Delsarte–Yudin bounds for 30 quaternionic lines on ℍP² with the Gaussian core exp(−5r²)

N = 30 lines in quaternionic 3-space act as classical particles. Unit vectors x and y have the distance r = √(1 − |⟨x,y⟩|²). The energy E sums exp(−5r²) over all 435 pairs, and E₀ is its minimum.

Bounds are rounded outwards (lower ones down, upper ones up). Gaps come from the printed bounds, and shares of the gap are rounded so that they add up.

With t = |⟨x,y⟩|², a pair has f(t) = exp(5t − 5). The zonal polynomials of ℍP² are P₁ = (3t − 1)/2, P₂ = (28t² − 21t + 3)/10, P₃ = (30t³ − 36t² + 12t − 1)/5, P₄ = (99t⁴ − 165t³ + 90t² − 18t + 1)/7, … By the addition theorem, each structure factor S_k = 1 + (1/15) Σ_pairs P_k(t) is a sum of squares. For h = Σ c_k P_k,
E = 450 c₀ − 15 h(1) + Σ_pairs (f − h) + 15 Σ_(k≥1) c_k S_k,
so E₀ ≥ 450 c₀ − 15 h(1) if h ≤ f and c₁, c₂, … ≥ 0.

Where should h touch f? The uniform moments are ⟨t^j⟩ = 1/3, 1/7, 1/14, … If S₁ to S_m vanished, a particle's 29 partners would have Σ t^j = 30⟨t^j⟩ − 1 = 9, 23/7, 8/7, … up to j = m. Rule m, the Gauss or Radau quadrature for these sums, puts w partners at each root t of a polynomial. As f's derivatives are nonnegative, its Hermite interpolant there is an h ≤ f. Each has c_k ≥ 0, and proves E₀ ≥ 15 Σ w f. The last column is the rule's own 1 + Σ w P_(m+1)(t), which no real configuration can make negative. All entries are calculated from the unrounded t and w.
m | polynomial | t (w) | f(t) | lower bound | S_(m+1)
1 | 29t − 9 | 9/29 (29) | 0.03180 | 13.83 | −1.4
2 | t(63t − 23) | 0 (4.35), 0.365 (24.65) | 0.006738, 0.04181 | 15.900 | 0.34
At m = 3, 28t² − 7t − 1 has a root outside (0, 1). Rule 2 has S₄ = 2.2, S₅ = 0.31, S₆ = 1.2, S₇ = 0.85, S₈ = 1.3, and nothing negative up to k = 14, so by duality those degrees add nothing.

For an explicit h of degree 2, round the nodes to 0, 0.35, 0.35 (doubled where h is tangent). Calculated unrounded and shown to 5 decimals, f's divided differences are
order 0: 0.00674, 0.03877, 0.03877
order 1: 0.09153, 0.19387
order 2: 0.2924
h = 0.00674 + 0.09153t + 0.2924t(t − 0.35)
= 0.00674 − 0.01081t + 0.2924t²
= 0.04491 + 0.13899 P₁ + 0.10443 P₂.
Here f − h = t(t − 0.35)² f⁽³⁾(ξ)/6 ≥ 0, h(1) = 0.28833 and E₀ ≥ 15.88.

The best of 1000 numerical descents has, numerically, 12 kinds of site, with t from 0.002 to 0.424. Its verified energy gives 15.900 ≤ E₀ ≤ 16.135. Random positions average 24.001, so the correlation energy (the amount that the upper bound saves) is 7.866. Relative to the correlation energy, the gap is 29% at degree 1 and 3.0% at 2.

Of the remaining gap of 0.235, Σ (f − h) supplies 66.3% (all shares are uncertified, and from unrounded values). Here the trial's pairs are assigned to the relaxed optimum's nearest shell in t:
r | partners, relaxed | partners, trial | share of gap
0.797 | 24.7 | 24 | 34.6%
1.000 | 4.35 | 5 | 31.7%
The S_k supply 33.7%. Forbidding P_k at degree 2 adds the last column to the relative gap. A 0 means zero within the solvers' tolerance.
k | c_k | relaxed S_k | trial S_k | share of gap | loss
1 | 0.143 | 0 | 0.0012 | 1.1% | 165%
2 | 0.111 | 0 | 0.046 | 32.6% | 26%

No slack term can exceed the gap, so a ground state has every r ≥ 0.39 (by interval bounds on the last f − h; the trial's least is 0.759) and S₁ ≤ 0.235/(15c₁) ≤ 0.11.